The best order of 6 unequal line charges on a ring

6 classical particles move on a circle of radius 1: 4 of kind A (charge q = 1), 1 of kind B (charge q = 2) and 1 of kind C (charge q = 9). A pair at chord distance r adds −qq′ ln r. Find the order in the ground state, and enclose its energy E₀.

Bounds, including the cost of other orders, are rounded outwards (lower ones down, upper ones up), and the closest rival's energy down and its slack up. Percentages come from the printed bounds.

Clusters first. Each pair is best off diametrically opposite, which gives AA 6 × (−0.6931), AB 4 × (−1.3863), AC 4 × (−6.2383), BC 1 × (−12.4766). So E₀ ≥ −47.14. The sum of a triple's three such pair energies has the minimum (certified as below) AAA −1.648 (×4), AAB −2.807 (×6), AAC −11.878 (×6), ABC −17.882 (×4). Each pair lies in 4 triples, and dividing the total by 4 gives E₀ ≥ −41.56. The 15 clusters of 4, divided by 6, give −37.70. The 6 clusters of 5, divided by 4, give −34.74.

In a fixed cyclic order a pair's angle θ stays between 0 and 2π, and with r = 2 sin(θ/2) its energy has a second derivative of at least (1/4)qq′. Under shifts δ with Σqδ = 0, the pairs' Taylor terms ½ × (1/4)qq′(δ − δ′)² add up to (15/8)Σqδ², as Σq = 15. So trial angles with net torques G (per radian) bound their whole order by E ≥ E_trial − Σ (2/15)G²/q. Take AABAAC at 0, 33, 75, 117, 150, 255 degrees. For each later particle, a row gives the distance, the pair energy and the torque on that particle, each calculated from the angles.
A₁ | 0.568, 0.56558, 1.688 | 1.218, −0.39364, 1.303 | 1.705, −0.53373, 0.306 | 1.932, −0.65848, 0.134 | 1.587, −4.15495, −3.453
A₂ | 0.717, 0.6661, 2.605 | 1.338, −0.29137, 0.555 | 1.705, −0.53373, 0.306 | 1.867, −5.61977, −1.727
B₃ | 0.717, 0.6661, 2.605 | 1.218, −0.39364, 1.303 | 2, −12.47665, 0
A₄ | 0.568, 0.56558, 1.688 | 1.867, −5.61977, 1.727
A₅ | 1.587, −4.15495, 3.453
particle | G | slack
A₁ | 0.022 | 6.5×10⁻⁵
A₂ | −0.051 | 0.00035
B₃ | 0 | 0
A₄ | 0.051 | 0.00035
A₅ | −0.022 | 6.5×10⁻⁵
C₆ | 0 | 0
The rows' pair energies sum to −5.17522 − 5.77877 − 12.20419 − 5.05419 − 4.15495. The minimum for AABAAC is therefore in [−32.36815, −32.36731].

trial for AABAAC | lower | upper | gap/(Σ_pairs qq′)
equal spacing | −40 | −27 | 19%
equilibrium rounded to 5° | −32.405 | −32.350 | 0.081%
equilibrium rounded to 1° | −32.36815 | −32.36731 | 0.0012%
equilibrium rounded to 0.1° | −32.367575 | −32.367553 | 3.2×10⁻⁵%
Here Σ_pairs qq′ = 68. Measured from the final upper bound, the cluster bounds leave 22%, 14%, 7.8% and 3.5%.

The closest rival, AAABAC, taken at 0, 32, 63, 104, 149, 255, has the torques −0.027, 0.031, −0.119, 0.091, 0.004, 0.02, so it can't go below its energy less its slack, −32.3504 − 0.0027 = −32.3531. Certifying all 3 orders (up to rotation and reflection) at their equilibria, in interval arithmetic, took under 0.01 s.
rank | order | spacings, each to the nearest degree | E, at least
1 | AABAAC | 33, 42, 42, 33, 105, 105 | −32.367563
2 | AAABAC | 32, 30, 42, 45, 106, 105 | −32.3512
3 | AAAABC | 32, 30, 30, 43, 121, 105 | −32.2825
The first equilibrium's energy is at most −32.367562. So −32.367563 ≤ E₀ ≤ −32.367562, and the ground state is AABAAC. Any inequivalent order costs at least 0.016 more, about 0.024% of Σ_pairs qq′.